Local energies of the spin-(1, ½) Heisenberg sawtooth chain

Each cell n ∈ ℤ has spins aₙ and bₙ of lengths 1 and ½ (ħ = 1), and

H = Σₙ [aₙ·bₙ + bₙ·aₙ₊₁ − 2 aₙ·aₙ₊₁].

Bound the ground-state energy per cell, e, by Barta's inequality with Jastrow functions.

Bounds are rounded outwards (lower ones down, upper ones and ⟨H⟩ up), but a fraction's decimal after ≈ is rounded to the nearest. Gaps come from the printed bounds.

Turning every aₙ by π about z leaves no positive off-diagonal element. The ground state is then nonnegative, so for any ψ > 0, e is an average of the local energy Hψ/ψ per cell over configurations, and at least its minimum. For spins of length s and z component m, put ψ = φ Π √binomial(2s, s + m). A step from m to m ± 1 then contributes s ∓ m in place of a square root. A pattern lists the sites in the order a₁, b₁, a₂, … and repeats. In patterns, +, 0 and − are m = 1, 0 and −1.

For φ = 1 the local energy is −1 on +↑, −5 on +↓, −3 on 0↑, −2 on +↑0↑ and −4 on +↓0↓, and a search of all patterns finds nothing lower than −5.

For φ = Πₙ u^((aᶻₙ)²), lowering aᶻₙ and raising bᶻₙ multiplies φ by u^(−2aᶻₙ + 1); lowering bᶻₙ and raising aᶻₙ₊₁, by u^(2aᶻₙ₊₁ + 1); lowering aᶻₙ and raising aᶻₙ₊₁, by u^(−2aᶻₙ + 2aᶻₙ₊₁ + 2) (with the values before the move).

pattern | local energy | at u = 9/7
+↑ | −1 | −1.0000
+↓ | −3 − 2u⁻¹ | −4.5556
0↑ | −u − 2u² | −4.5918
+↑+↓ | −2 − u⁻¹ | −2.7778
+↓0↓ | −2.5 − u⁻¹ − 0.5u | −3.9206

Each piece of the local energy depends on at most three consecutive spins, so a configuration is a path through overlapping words, and the lowest is a cycle. The table shows a few, including the lowest from a search of them all, the pattern 0↑, so e ≥ −225/49 ≈ −4.5918.

For φ = Πₙ u^((aᶻₙ)²) v^(2 (aᶻₙbᶻₙ + bᶻₙaᶻₙ₊₁)), lowering aᶻₙ and raising bᶻₙ multiplies φ by u^(−2aᶻₙ + 1) v^(−2bᶻₙ₋₁ + 2aᶻₙ + 2aᶻₙ₊₁ − 1); lowering bᶻₙ and raising aᶻₙ₊₁, by u^(2aᶻₙ₊₁ + 1) v^(−2aᶻₙ − 2aᶻₙ₊₁ + 2bᶻₙ₊₁ − 1); lowering aᶻₙ and raising aᶻₙ₊₁, by u^(−2aᶻₙ + 2aᶻₙ₊₁ + 2) v^(−2bᶻₙ₋₁ + 2bᶻₙ₊₁).

pattern | local energy | at u = 16/15, v = 9/11
+↑ | −1 | −1.0000
+↓ | −3 − 2u⁻¹v⁴ | −3.8402
0↑ | −u − 2u² | −3.3422
+↑+↓ | −2 − u⁻¹v² | −2.6276
+↓0↓ | −2.5 − u⁻¹v² − 0.5uv² | −3.4846
0↑0↓ | −uv⁻² − 2u² | −3.8690

With words of five spins, the search finds no cycle below the pattern 0↑0↓, so e ≥ −3.8690.

A matrix-product state of bond dimension 32 gives e ≤ −3.307. Each row below optimizes one factor for every product of z components of its type and of even degree. Distances count places in the order above. The factors printed above were simplified, so a row of the same type can do better. A gap is the distance to −3.307 as a fraction of |e| ≈ 3.307.

products | factors | e ≥ | gap | some lowest patterns | ⟨H⟩ in ψ | time
one site | 1 | −4.562 | 38% | 0↑, −↑ | −2.852 | 0.01 s
pairs, distance ≤ 1 | 3 | −3.822 | 16% | −↑, 0↑0↓ | −3.224 | 0.01 s
pairs, distance ≤ 2 | 5 | −3.788 | 15% | +↓, −↑, 0↑0↓ | −3.190 | 0.03 s
pairs, distance ≤ 3 | 7 | −3.569 | 7.9% | +↓, −↑, 0↑0↓ | −3.270 | 0.07 s
pairs, distance ≤ 4 | 9 | −3.558 | 7.6% | +↓, −↑, 0↑0↓ | −3.262 | 0.4 s
degree ≤ 4, distance ≤ 2 | 9 | −3.717 | 12% | +↓, −↑, +↑−↓ | −3.208 | 0.04 s
degree ≤ 4, distance ≤ 3 | 19 | −3.517 | 6.4% | +↓, −↑, 0↑−↑0↓ | −3.277 | 0.3 s

So local energies and that state give −3.517 ≤ e ≤ −3.307. The lower bound comes from the optimized factors of the row “degree ≤ 4, distance ≤ 3”, by a separate certificate that is not printed. For comparison, locally translation-invariant density matrices on nine spins give e ≥ −3.336 (2 s), a gap of 0.029, which is 7.2 times narrower than the 0.210 of local energies. Altogether, with those density matrices, −3.336 ≤ e ≤ −3.307.